The ground-state spin of spins 1 on a polyhedron of 4 triangles, 4 quadrilaterals and 4 pentagons

All 14 sites have spin s = 1. H = Σ J Sᵢ·Sⱼ over 24 bonds:
J = 1 on the path 1–2–…–14, 1–3, 1–10, 2–9, 3–5, 4–11, 6–9, 6–11, 7–14, 8–14, 10–13, 12–14
Without diagonalizing, which total spin from 0 to 14 has the least energy E(S)? M is the total Sᶻ.

Bounds are rounded outwards (lower ones down, upper ones up). Differences and the percentage come from the printed bounds.

Lieb–Mattis fails on the loop 1–2–3–1, with its 3 antiferromagnetic bonds. A best collinear state turns 2, 4, 6, 8, 10, 12 down and frustrates 1–3, 3–5, 7–14, 13–14, for an energy −24 + 2×4 = −16 and |M| = 2. Others tie with it at |M| = 0.

S(A) sums the spins on the sites A, and a ⊗ b → c gives the sizes of two spins and of their sum. In a coupled state Sᵢ acts as gᵢS(A) (projection theorem), with g = 1 at first. Joining A to B adds the energy K times the product S(A)·S(B), where K = Σ J gᵢgⱼ over the bonds between them:
  Align S(1,5) to 2: g = 1/2.
  Align S(2,6,8,10) to 4: g = 1/4.
  Align S(4,12) to 2: g = 1/2.
  Align S(7,13) to 2: g = 1/2.
  S(1,5) with S₃, 2 ⊗ 1 → 2: product (6 − 6 − 2)/2 = −1, K = 2×1×(1/2) = 1, energy −1; g scales by (6 − 1)/6 = 5/6 and 1/6.
  S(7,13) with S₁₄, 2 ⊗ 1 → 2: product (6 − 6 − 2)/2 = −1, K = 2×1×(1/2) = 1, energy −1; g scales by (6 − 1)/6 = 5/6 and 1/6.
  S(2,6,8,10) with S₉, 4 ⊗ 1 → 3: product (12 − 20 − 2)/2 = −5, K = 4×1×(1/4) = 1, energy −5; g scales by (20 − 5)/12 = 5/4 and −1/4.
  S(7,13,14) with S₁₁, 2 ⊗ 1 → 3: product (12 − 6 − 2)/2 = 2, K = 0, energy 0; g scales by (6 + 2)/12 = 2/3 and 1/3.
  S(2,6,8,9,10) with S(4,12), 3 ⊗ 2 → 5: product (30 − 12 − 6)/2 = 6, K = 0, energy 0; g scales by (12 + 6)/30 = 3/5 and 2/5.
  S(1,3,5) with S(2,4,6,8,9,10,12), 2 ⊗ 5 → 3: product (12 − 6 − 30)/2 = −12, K = 3×1×(3/16)×(5/12) + 1×(1/6)×(3/16) + 1×(1/6)×(1/5) + 1×(1/5)×(5/12) = 367/960, energy −4.5875; g scales by (6 − 12)/12 = −1/2 and 3/2.
  S(1…6,8,9,10,12) with S(7,11,13,14), 3 ⊗ 3 → 0: product (0 − 12 − 12)/2 = −12, K = 2×1×(3/10)×(1/3) + 3×1×(5/18)×(9/32) + 2×1×(9/32)×(1/3) + 1×(1/9)×(9/32) + 1×(5/18)×(3/10) + 1×(1/9)×(3/10) = 739/960, energy −9.2375.
So min E ≤ −2×1 − 5 − 4.5875 − 9.2375 = −20.825, with S = 0. A matrix-product state certifies E(0) ≤ −23.051. Any sector with a lower bound above that is out.

Split H − 3M into solvable pieces, whose minima add up to a lower bound. M′ is a piece's own M:
  0.5 S₁·S₁₀ − 0.5M′ is least at 1 ⊗ 1 → 0: 0.5×(−2) − 0.5×0 = −1; likewise S₂·S₉, S₄·S₁₁, S₅·S₆, S₆·S₇, S₈·S₉, S₁₀·S₁₃ and S₁₁·S₁₂
  0.5 S₆·S(5,7) − M′ is least at 1 ⊗ 2 → 1: 0.5×(−3) − 1×1 = −2.5; likewise S₉·S(2,8), S₁₀·S(1,13) and S₁₁·S(4,12)
  0.5 S(1,2,3)² − 1.5M′ is least at spin 1: 0.5×2 − 1.5×1 = −0.5; likewise S(3,4,5)², S(7,8,14)² and S(12,13,14)²
  S(6,10)·S(9,11) − M′ is least at 2 ⊗ 2 → 0: −6 − 1×0 = −6
Bonds in several pieces get their full J: 2×0.5 = 1 on 1–10 (and bonds equivalent by symmetry). The pieces' fields total 1.5 + 1 + 0.5 = 3 on 1, 2, 4, 5, 7, 8, 12, 13; 2×1.5 = 3 on 3, 14; 2×1 + 2×0.5 = 3 on 6, 9, 10, 11. Subtract the squares' s(s+1) terms, 12. The sum is −8×1 − 4×2.5 − 4×0.5 − 6 − 12 = −38, so at M = S, E(S) ≥ −38 + 3S. That reaches −23.051 at S ≈ 4.98, and excludes S ≥ 5.

A moment bound minimizes ⟨H⟩ requiring only ⟨O†O⟩ ≥ 0 for spin polynomials O of a given degree (at degree 3, scalars and vectors on connected sites), and that S² acts as S(S+1) in the moments used. Optimality adds two facts about a sector's lowest state: ⟨[H, Sᵢ·Sⱼ×Sₖ]⟩ = 0, and ⟨[O, [H, O]]⟩ ≥ 0 for O = Σ c Sᵢ·Sⱼ. Certified bounds on E(S) (costs are for S = 0), with a dash where one wasn't run:
S | multiplets | degree 1 (16 moments, <0.1 s) ≥ | degree 2 (584, 1 s) ≥ | + optimality (584, 2 s) ≥ | + degree 3 (2834, 18 s) ≥ | trial ≤
0 | 30,537 | −34.895 | −23.648 | −23.533 | −23.163 | −23.051
1 | 83,097 | −34.843 | −23.404 | −23.290 | −22.898 | −22.691
2 | 113,841 | −34.298 | −22.727 | – | – | –
3 | 118,482 | −33.326 | −21.602 | – | – | –
4 | 102,102 | −31.903 | −20.002 | – | – | –
5 | 75,075 | −29.992 | −17.871 | – | – | –
The spins not listed are already excluded.

Degree 1 removes none; degree 2 removes S = 2, 3 and 4; optimality removes none; degree 3 removes S = 1. E(0) is enclosed to 0.112 (0.49% of 23.051). So the ground state has S = 0. The lowest level of another spin lies between −22.898 + 23.051 = 0.153 and −22.691 + 23.163 = 0.472 higher. In H − hM, no higher spin crosses before h = 0.153.

Uncertified, symmetrized ⟨Sᵢ·Sⱼ⟩ at S = 0 in the last relaxation (trial state in brackets), for one bond of each symmetry class: −1.11 (−1.11) on 1–2, −0.58 (−0.57) on 1–3, −1.21 (−1.20) on 1–10, −1.09 (−1.10) on 6–9.